Order of two Bloch levels at k = (0, 1, 1/2) in a rhombohedral lattice with space group R3̄m

A particle in the infinite continuum has H = −∇² + V, with

V = −0.2 C₁ + 0.2 C₂
C₁ = cos(2x − y) + cos(x − 2y) + cos(x + y)
C₂ = cos(2x − z) + cos(2y + z) + cos(2x − 2y + z)

The coordinates are the phases bᵢ·r of the conventional cell's reciprocal basis, so ∇² = ∂x² + ∂x∂y + ∂y² + 0.75∂z², with energies in units of ħ²b₁²/2m. Reciprocal vectors G = (h, j, l) have integer entries with j + l − h divisible by 3, and |G|² = h² + hj + j² + 0.75l².

At Bloch vector k = (0, 1, 1/2), sector A is even under (x, y, z) → (−x + y, y, z) and (−x, −x + y, −z). Sector B is odd under (−y, −x, z) and (−x, −y, −z). Bound their lowest levels, E_A and E_B, and Δ = E_B − E_A.

Bounds and percentage ranges are rounded outwards (lower limits down, upper ones up). Percentages, and bounds on Δ for this V, come from the printed numbers.

Term by term, V ≥ v = −(0.2×3 + 0.2×3) = −1.2.

Sector A has symmetrized waves of kinetic energy 1.1875, 1.6875, 4.1875, …, of which nine are needed.

function | kinetic energy t | mean square
f₁ = cos(x − z/2) + cos(y + z/2) + cos(x − y + z/2) | 1.1875 | 3/2
f₂ = cos(3z/2) | 1.6875 | 1/2
f₃ = cos(2x + z/2) + cos(2y − z/2) + cos(2x − 2y − z/2) | 4.1875 | 3/2
f₄ = [cos(2x − y) + cos(x − 2y) + cos(x + y)] cos(3z/2) | 4.6875 | 3/4
f₅ = cos(3x − 2y + z/2) + cos(3x − y − z/2) + cos(2x − 3y + z/2) + cos(2x + y − z/2) + cos(x − 3y − z/2) + cos(x + 2y + z/2) | 7.1875 | 3
f₆ = cos(3x − 3z/2) + cos(3y + 3z/2) + cos(3x − 3y + 3z/2) | 10.6875 | 3/2
f₇ = cos(4x − 3y − z/2) + cos(4x − y + z/2) + cos(3x − 4y − z/2) + cos(3x + y + z/2) + cos(x − 4y + z/2) + cos(x + 3y − z/2) | 13.1875 | 3
f₈ = [cos(4x − 2y) + cos(2x − 4y) + cos(2x + 2y)] cos(3z/2) | 13.6875 | 3/4
f₉ = cos(4x − z/2) + cos(4y + z/2) + cos(4x − 4y + z/2) | 16.1875 | 3/2

C₁f₁ = f₁ + f₃ + (1/2) f₅
C₂f₁ = (1/2) f₁ + f₄ + (1/2) f₅ + (1/2) f₆
Vf₁ = −0.1 f₁ − 0.2 f₃ + 0.2 f₄ + 0.1 f₆
C₁f₃ = f₁ + (1/2) f₅ + (1/2) f₇
C₂f₃ = (3/2) f₂ + f₃ + f₈ + (1/2) f₉
Vf₃ = −0.2 f₁ + 0.3 f₂ + 0.2 f₃ − 0.1 f₅ − 0.1 f₇ + 0.2 f₈ + 0.1 f₉

So f₁ has energy θ = 1.1875 − 0.1 = 1.0875, and squared couplings (after normalization) w₃ = 0.2² = 0.04, w₄ = 0.2²/2 = 0.02 and w₆ = 0.1² = 0.01. Orthogonal to f₁ and f₃, H ≥ t + v ≥ 1.6875 − 1.2 = 0.4875. So E = 0.479 is a lower bound if the Schur complement of H − E on f₁ and f₃ is nonnegative. Each other function lowers that by at most the product of its couplings over t + v − E, which leaves 3/2 × [[a, b], [b, c]], with
a = 0.6085 − 0.02/3.0085 − 0.01/9.0085 ≥ 0.6007
c = 3.9085 − 0.03/0.0085 − 0.02/5.5085 − 0.02/11.5085 − 0.02/12.0085 − 0.01/14.5085 ≥ 0.3713
b = −0.2
As a > 0 and ac ≥ b², E_A ≥ 0.479. From above, f₁ + u f₃ has energy (1.0875 − 0.4 u + 4.3875 u²)/(1 + u²), and u = 0.06 gives E_A ≤ 1.076.

Sector B starts at t = 1.1875, 4.1875, 4.6875, …, of which 13 are needed.

function | t | mean square
g₁ = sin(x − z/2) + sin(y + z/2) | 1.1875 | 1
g₂ = sin(2x + z/2) + sin(2y − z/2) | 4.1875 | 1
g₃ = sin(2x − y + 3z/2) − sin(x − 2y + 3z/2) | 4.6875 | 1
g₄ = sin(2x − y − 3z/2) − sin(x − 2y − 3z/2) | 4.6875 | 1
g₅ = sin(3x − y − z/2) − sin(x − 3y − z/2) | 7.1875 | 1
g₆ = sin(3x − 2y + z/2) − sin(2x − 3y + z/2) | 7.1875 | 1
g₇ = sin(2x + y − z/2) + sin(x + 2y + z/2) | 7.1875 | 1
g₈ = sin(3x − 3z/2) + sin(3y + 3z/2) | 10.6875 | 1
g₉ = sin(4x − y + z/2) − sin(x − 4y + z/2) | 13.1875 | 1
g₁₀ = sin(3x + y + z/2) + sin(x + 3y − z/2) | 13.1875 | 1
g₁₁ = sin(4x − 2y + 3z/2) − sin(2x − 4y + 3z/2) | 13.6875 | 1
g₁₂ = sin(2x + 2y) cos(3z/2) | 13.6875 | 1/4
g₁₃ = sin(4x − z/2) + sin(4y + z/2) | 16.1875 | 1

C₁g₁ = −(1/2) g₁ + (1/2) g₂ + (1/2) g₅ + (1/2) g₇
C₂g₁ = −(1/2) g₁ + (1/2) g₃ − (1/2) g₄ + (1/2) g₆ + (1/2) g₇ + (1/2) g₈
Vg₁ = −0.1 g₂ + 0.1 g₃ − 0.1 g₄ − 0.1 g₅ + 0.1 g₆ + 0.1 g₈
C₁g₂ = (1/2) g₁ + (1/2) g₆ + (1/2) g₇ + (1/2) g₉ + (1/2) g₁₀
C₂g₂ = (1/2) g₂ + (1/2) g₁₁ + g₁₂ + (1/2) g₁₃
Vg₂ = −0.1 g₁ + 0.1 g₂ − 0.1 g₆ − 0.1 g₇ − 0.1 g₉ − 0.1 g₁₀ + 0.1 g₁₁ + 0.2 g₁₂ + 0.1 g₁₃

Here θ = 1.1875, and w₂ = 0.1² = 0.01, w₃ = 0.1² = 0.01, w₄ = 0.1² = 0.01, w₅ = 0.1² = 0.01, w₆ = 0.1² = 0.01 and w₈ = 0.1² = 0.01. Keeping g₁ and g₂, with E = 1.1704 below 4.6875 − 1.2:
a = 0.0171 − 0.02/2.3171 − 0.02/4.8171 − 0.01/8.3171 ≥ 0.00311
c = 3.1171 − 0.02/4.8171 − 0.02/10.8171 − 0.02/11.3171 − 0.01/13.8171 ≥ 3.1086
|b| = |−0.1 + 0.01/4.8171| ≤ 0.09793
As a > 0 and ac ≥ b², E_B ≥ 1.1704. From above, g₁ + u g₂ has energy (1.1875 − 0.2 u + 4.2875 u²)/(1 + u²), and u = 0.032 gives E_B ≤ 1.1843.

So far 0.0944 ≤ Δ ≤ 0.7053, which already puts A lower. Now let P project on a sector's n functions of least kinetic energy, listed above or not. Ritz's upper bound ignores the rest. Schur's lower bound keeps the couplings to them, but lowers V to −1.2 among them. Aronszajn's lowers W = V + 1.2 ≥ 0 to WP(PWP)⁻¹PW, and also bounds the second level, which Temple's inequality needs.

sector | n | Ritz (upper) | Schur | Aronszajn | Temple | (upper − best lower)/splitting | time
A | 1 | 1.09 | 0.48 | 0.48 | no bound | 571% | 5 ms
A | 3 | 1.076 | 1.064 | 1.065 | 1.019 | 10% | 4 ms
A | 7 | 1.0689 | 1.0674 | 1.0674 | 1.0488 | 1.4% | 4 ms
A | 17 | 1.0676309 | 1.0676290 | 1.0676290 | 1.0675806 | 0.0018% | 6 ms
B | 1 | 1.188 | 1.168 | 1.168 | 1.154 | 19% | 4 ms
B | 5 | 1.1788 | 1.1734 | 1.1734 | 1.1692 | 5.1% | 4 ms
B | 11 | 1.1755 | 1.1743 | 1.1743 | 1.1723 | 1.1% | 4 ms
B | 27 | 1.1744527 | 1.1744492 | 1.1744493 | 1.1744342 | 0.0032% | 7 ms
B | 64 | 1.17444956 | 1.17444952 | 1.17444952 | 1.17444922 | 3.7×10⁻⁵% | 11 ms

Hence 0.10681862 ≤ Δ ≤ 0.10682056, and A is lower. Among all the levels at this k (uncertified), E_A is band 2 and E_B is shared by bands 3 and 4.

First-order perturbation theory gives Δ = 0.1. Second order gives 1.0875 − 0.04/3 − 0.02/3.5 − 0.01/9.5 ≈ 1.06740 for A, which is provably too low, by 0.21% to 0.22% of |Δ|. For B it gives 1.1875 − 0.01/3 − 0.02/3.5 − 0.02/6 − 0.01/9.5 ≈ 1.17407, which is provably too low, by about 0.36% of |Δ|.

By Hellmann–Feynman, ⟨C⟩ is a level's slope in that term's amplitude. The means in the converged states are uncertified, and the last column is proved.

term | mean in f₁ | in state A | in g₁ | in state B | Δ without the term
C₁ | 1 | 1.13 | −1/2 | −0.45 | [−0.200, −0.199]
C₂ | 1/2 | 0.43 | −1/2 | −0.58 | [0.309, 0.310]

Removing C₁ reverses the order.